Heat-bath dynamics of the paths of a 3-state Markov chain

A doubly infinite sequence of the letters a, b, c is a stationary Markov chain, whose transition matrix is [[4,2,0], [2,3,1], [2,3,1]]/6. At rate 1 each site is redrawn given all the others. Bound the generator's gap Δ in equilibrium.

All bounds are rounded outwards (lower ones down, upper ones up). The percentage width comes from the printed bounds, as does the percentage after “at least”, which is rounded down.

Minus the generator is H = Σhᵢ, with projectors hᵢ = 1 − (conditional average over site i). In each context, with a dot for that site, the odds of a:b:c are
4:1:0 in a·a
4:3:0 in a·b
4:3:1 in b·a c·a
4:9:3 in b·b c·b
0:3:1 in b·c c·c
Elsewhere its value is forced.
The moves connect all fillings of 2 or more sites, so only constants are invariant.

Path coupling gives Δ ≥ κ if a one-site difference between two copies always heals faster, by κ, than it spreads. The same update rule extends to forbidden configurations, so the copies may pass through those. The difference heals at rate 1, and spreads at the total variation by which it shifts a neighbour's law. When the site beyond is a, b, c, that is:
difference | left | right | worst total
a/b | 8/35, 1/4, 1/4 | 3/10, 9/28, 1/4 | 4/7
a/c | 4/5, 1/2, 1/2 | 3/10, 9/28, 1/4 | 157/140
b/c | 4/7, 1/4, 1/4 | 0, 0, 0 | 4/7
So κ = 1 − 157/140 = −17/140, which fails.

H² is H plus anticommutators, and only nearby ones can be negative. They obey {hᵢ,hⱼ} ≥ −c(hᵢ + hⱼ), with c the largest canonical correlation below 1 between the two sites, given the rest. The leading cases, one for each nonzero value:
context | joint weights | c²
a··a | [[16,4,0], [4,3,1], [0,0,0]] | 7/50
a··b | [[16,12,0], [4,9,3], [0,0,0]] | 177/980
a··c | [[0,4,0], [0,3,1], [0,0,0]] | 4²/(4·4·7·1) = 1/7
b··a | [[16,4,0], [12,9,3], [4,3,1]] | 17/160
b··b | [[16,12,0], [12,27,9], [4,9,3]] | 57/448
b··c | [[0,4,0], [0,9,3], [0,3,1]] | 1/16
So c ≤ 0.425: H² ≥ (1 − 2c)H gives Δ ≥ 0.15.

The transfer matrix on a, b, c is [[4,2,0], [2,3,1], [2,3,1]]/6. From x(3x − 1)(x − 1) = 0 its top eigenvalue is 1, with left vector (6, 5, 1) and right (1, 1, 1). So P(aa) = 1/3, P(ab) = 1/6, P(ba) = 5/36, P(bb) = 5/24, P(bc) = 5/72, P(ca) = 1/36, P(cb) = 1/24, P(cc) = 1/72.

Upper bounds. A test function Σₓe^(ikx)uₓ gives Δ ≤ f/S, its Dirichlet form over its variance, per site. Below, [w] is 1 where the string w occurs and 0 elsewhere. For u = [a] − [c] at k = 0, f sums probability × rate × |change|² over one direction of each move that contributes: (c→a)a 1/36 × 1/2 × 4; (c→a)b 1/24 × 1/4 × 4; (c→b)a 1/36 × 3/8 × 1; (c→b)b 1/24 × 9/16 × 1; (c→b)c 1/72 × 3/4 × 1; a(b→a)a 1/18 × 4/5 × 1; a(b→a)b 1/12 × 4/7 × 1; b(b→a)a 5/72 × 1/2 × 1; b(b→a)b 5/48 × 1/4 × 1; c(b→a)a 1/72 × 1/2 × 1; c(b→a)b 1/48 × 1/4 × 1. S is the Fourier sum of the covariances at all distances. The best few distinct bounds from each length of string, with k the best multiple of π/2 or π/3 for each u:
u | mean | covariance at distance 0, 1, … | k | S | f | Δ ≤
[a] | 1/2 | 1/4, 1/12, 1/36 | 0 | 1/2 | 53/280 | 53/140
[b] | 5/12 | 35/144, 5/144, 5/432 | 0 | 25/72 | 0.2093 | 0.603
[a] − [b] | 1/12 | 131/144, 11/48, 11/144 | 0 | 115/72 | 0.7285 | 0.457
[a] − [c] | 5/12 | 59/144, 7/48, 7/144 | 0 | 61/72 | 1373/4480 | 0.362
[aa] | 1/3 | 2/9, 1/9, 1/27 | 0 | 5/9 | 59/210 | 177/350
[bc] | 5/72 | 335/5184, −25/5184, 5/5184 | 0 | 25/432 | 347/6912 | 347/400
[aaa] | 2/9 | 14/81, 8/81, 4/81 | 0 | 14/27 | 937/2835 | 0.638
[aab] | 1/9 | 8/81, −1/81, −1/81 | π/3 | 61/567 | 683/5670 | 683/610
Optimizing u on 2, 3, 4, 5, 6 sites (5, 13, 34, 89, 233 parameters, 0.4 s) gives Δ ≤ 0.3549, 0.35371, 0.35367, 0.35367, 0.35367 at k = 0.

Lower bounds. Let εₘ be the least nonzero level of m consecutive terms with the worst fixed boundary. Terms more than 1 apart commute, so their products are ≥ 0, and ‖h‖ ≤ 1. Squaring the block and adding its translates, as Knabe did, then gives Δ ≥ (mεₘ − 1)/(m − 1). Gosset and Mozgunov's weights j(m + 1 − j) on the terms give (28/27)(ε₆ − 3/28) at m = 6. A semidefinite program also finds a γ for which H² − γH splits into positive m-term pieces and positive distant products, so Δ ≥ γ.
m | largest matrix | εₘ ≥ | that boundary | Knabe | Gosset–Mozgunov | unknowns in the program | γ | seconds
2 | 8 | 0.5750 | a…b | 3/20 | 3/20 | 16 | 0.339 | 0.05
3 | 21 | 0.4809 | a…b | 0.221 | 0.251 | 155 | 0.35280 | 0.1
4 | 55 | 0.4366 | a…b | 0.2488 | 0.281 | 1180 | 0.35353 | 0.9
5 | 144 | 0.4122 | a…b | 0.265 | 0.294 | – | not run | 0.04
6 | 377 | 0.3972 | a…b | 0.276 | 0.3008 | – | not run | 0.3

So 0.35353 ≤ Δ ≤ 0.35367, a width of 0.040% of the upper bound. The level ε₆ exceeds Δ by at least 12%.